Weighted clusters for the spin-1 Heisenberg model on a bond-depleted square lattice, J = (1, 1, 0.8)

Spins 1 sit on an infinite square lattice with 1/9 of its bonds removed. Its 2D cell has nine sites (A1 to A4, B, C1 to C4), and A3(1,0) is A3 shifted by (1,0) cells. Each cell's 16 bonds form three symmetry classes:
class 1, J₁ = 1: A1–A2, A1–A3(1,0), A2–A4(1,0), A3–A4 (making squares)
class 2, J₂ = 1: A1–C1, A1–C2, A2–C2(0,1), A2–C3, A3–C1, A3–C4, A4–C3, A4–C4(0,1) (making octagons)
class 3, J₃ = 0.8: B–C1, B–C2, B–C3(0,−1), B–C4 (making four-arm stars)
H = Σ J Sᵢ·Sⱼ counts each bond once, with ħ = 1. Bound the ground-state energy per site, e.

Bounds are rounded outwards (lower ones down, upper ones up). Unless stated otherwise, gaps and percentages come from the printed numbers.

Let c₁, c₂, c₃ be the means of ⟨S·S⟩ over each class. Then e = (4/9)c₁ + (8/9)c₂ + (16/45)c₃. Adding angular momenta shows 2c₂ + c₃ ≥ −4 on a three-arm star (C1, A1, A3, B), 2c₁ + 2c₂ ≥ −5 on a four-arm star (A1, A2, C1, C2, A3(1,0)) and 4c₃ ≥ −5 on a four-arm star (B, C1, C2, C4, C3(0,−1)). Multiplying by 2/9, 2/9 and 1/30 and summing gives e ≥ −2.1667.

Any state bounds e from above. These repeat a unit along the given cell vectors, perhaps with commuting or disjoint gates on top, so that interval arithmetic can evaluate them on the infinite lattice.
optimized unit | repeated by | e ≤
18 unentangled spins | (1,1) (1,−1) | −1.6888
18 spins with 32 commuting gates exp(−iθSᶻSᶻ), one a bond, in local axes | (1,1) (1,−1) | −1.9383
one 10-site and one 8-site cluster | (1,1) (1,−1) | −1.8785
one 10-site and one 8-site cluster joined by six 3-site gates | (1,1) (1,−1) | −1.9560

For Anderson's cluster bound, spread one cell's total couplings, 4 for c₁, 8 for c₂ and 3.2 for c₃, over the matching terms in a cluster, to make an operator W. Averaged over its symmetry copies, ⟨W⟩ = 9e in the ground state, so e ≥ λ/9 for its lowest eigenvalue λ. The weights can be tuned, and other terms added with weights that cancel over equivalent places, since neither changes that average. These are five of 31 clusters tried with tuned weights, each the best trade-off of bound and simplicity in its size range, except IV, picked as a weaker contrast:
I, a class-2 bond with three of its five neighbours: A1, C1, B, C2, A2
II, A1 with its four neighbours and one further site: A1, C1, C2, B, A2, A3(1,0)
III, A1 with its four neighbours and three further sites: A1, C1, C2, B, A2, A3(1,0), C4, C3(0,−1)
IV, a hexagon with two of its ten neighbours: A1, A2, C3, A4, A3, C1, B, B(0,1)
V, A1 with its four neighbours and five further sites: A1, C1, C2, B, A2, A3(1,0), A3, A2(0,−1), C4, C3(0,−1)

The table has certified lower bounds on e, with the number of free weights in brackets. The gap is from a row's best bound to the best trial state's energy, relative to that energy's magnitude, 1.9560.
cluster | sites | bonds by class | equal weights | tuned weights | added pair terms | added four-site terms | gap | seconds
I | 5 | 1+2+2 | −2.2747 | −2.2747 (2) | −2.2747 (4) | −2.2747 (5) | 16% | <0.1
II | 6 | 2+2+2 | −2.1800 | none free | none free | none free | 11% | <0.1
III | 8 | 2+2+4 | −2.1252 | −2.1222 (1) | −2.0953 (6) | −2.0951 (11) | 7.1% | 0.6
IV | 8 | 2+4+2 | −2.2775 | none free | none free | none free | 16% | <0.1
V | 10 | 2+6+4 | −2.1836 | −2.0910 (3) | −2.0774 (16) | not run | 6.2% | 23
On V, tuned weights close 41% of the gap from −2.1836 and added pair terms 6.0%. The 6 sites of II beat the 8 of IV by 0.0975.

Number the sites of V from 1 to 10. Each row's terms share its weight evenly.
for | terms | equal weight | mean in a ground state of that W | tuned weight
c₁ | 1–5, 1–6 | 4 | −1.366 | 4
c₂ | 1–2, 1–3 | 8/3 | −1.009 | 6.1
c₂ | 2–7, 3–8 | 8/3 | −1.368 | 1.5
c₂ | 7–9, 8–10 | 8/3 | −1.532 | 0.4
c₃ | 2–4, 3–4 | 1.6 | −1.165 | 2
c₃ | 4–9, 4–10 | 1.6 | −1.189 | 1.2
Equal weights let c₂ be −1.532 on 7–9 but −1.009 on the equivalent 1–2. Tuning gives these two terms the weights 0.20 and 3.1, and both means become −1.279 in a mixture of the tuned W's lowest states. For total Sᶻ = 0, 1, 2, 3, 4, W's lowest levels are −18.8189, −18.8189, −18.8189, −18.2560, −17.4801, and no other sector goes below the least of them. With these rounded weights, interval Cholesky factorization proves W ≥ −18.8189, so e ≥ −2.0910.

That optimum still tells apart operators that the lattice makes equivalent. Added terms equalize the sets (a) and (b) in turn, each the best of up to four tried, using four of the 13 further free weights.
set | added terms | mean just before its turn | weight
(a) | S·S on 1–9, 1–10 | −0.790 | 1.61
(a) | S·S on 2–8, 3–7 | −0.976 | −1.46
(a) | S·S on 7–10, 8–9 | −0.990 | −0.15
(b) | S·S on 2–3 | 0.923 | −2.27
(b) | S·S on 2–9, 3–10 | 0.942 | 2.22
(b) | S·S on 9–10 | 0.923 | 0.05
The six earlier weights are now 4, 5.99, 1.63, 0.38, 1.77, 1.43. With this rounding, W ≥ −18.6981, so e ≥ −2.0776, a gain of 0.0134. With unrounded weights, the two steps bring 71% and 29% of the gain. The table's −2.0774 comes from a separate certificate, with all 16 free weights tuned to seven decimals.

The best lower bound is the table's entry for V with added pair terms, whose certificate isn't printed. So −2.0774 ≤ e ≤ −1.9560, which is 0.2672 to 0.3886 below the unentangled state's −1.6888. Quantum Monte Carlo on 900 sites at temperature 1/20 gives an uncertified −1.9967 ± 0.0004, 66% of the way from the lower bound to the upper.
uncertified mean | optimum of cluster V | best trial state | difference × coefficient in e
c₁ | −1.1443 | −1.0844 | 0.0266
c₂ | −1.2867 | −1.1833 | 0.0919
c₃ | −1.1953 | −1.1876 | 0.0027
The last column adds up to 0.1212, which differs from cluster V's gap of 0.1214 owing to rounding.

Retuning cluster III, without added terms, at other values of J₃ gives these bounds, beside its uncertified means:
J₃ | e ≥ | c₁ | c₂ | c₃
0.2 | −1.8043 | −1.07 | −1.38 | −1.16
0.4 | −1.9090 | −1.07 | −1.38 | −1.19
0.6 | −2.0152 | −1.07 | −1.37 | −1.20
1 | −2.2298 | −1.07 | −1.36 | −1.21
1.2 | −2.3378 | −1.08 | −1.36 | −1.22
1.6 | −2.5546 | −1.08 | −1.36 | −1.22
Used as a trial state at another J₃, the original ground state has energy e + ((4/9)c₃)(J₃ − 0.8), which can't be below that row's bound. Since e ≤ −1.9560, J₃ = 1.6 gives c₃ ≥ (−2.5546 + 1.9560)/(16/45) ≥ −1.684 and J₃ = 0.2 gives c₃ ≤ (−1.8043 + 1.9560)/(−4/15) ≤ −0.568.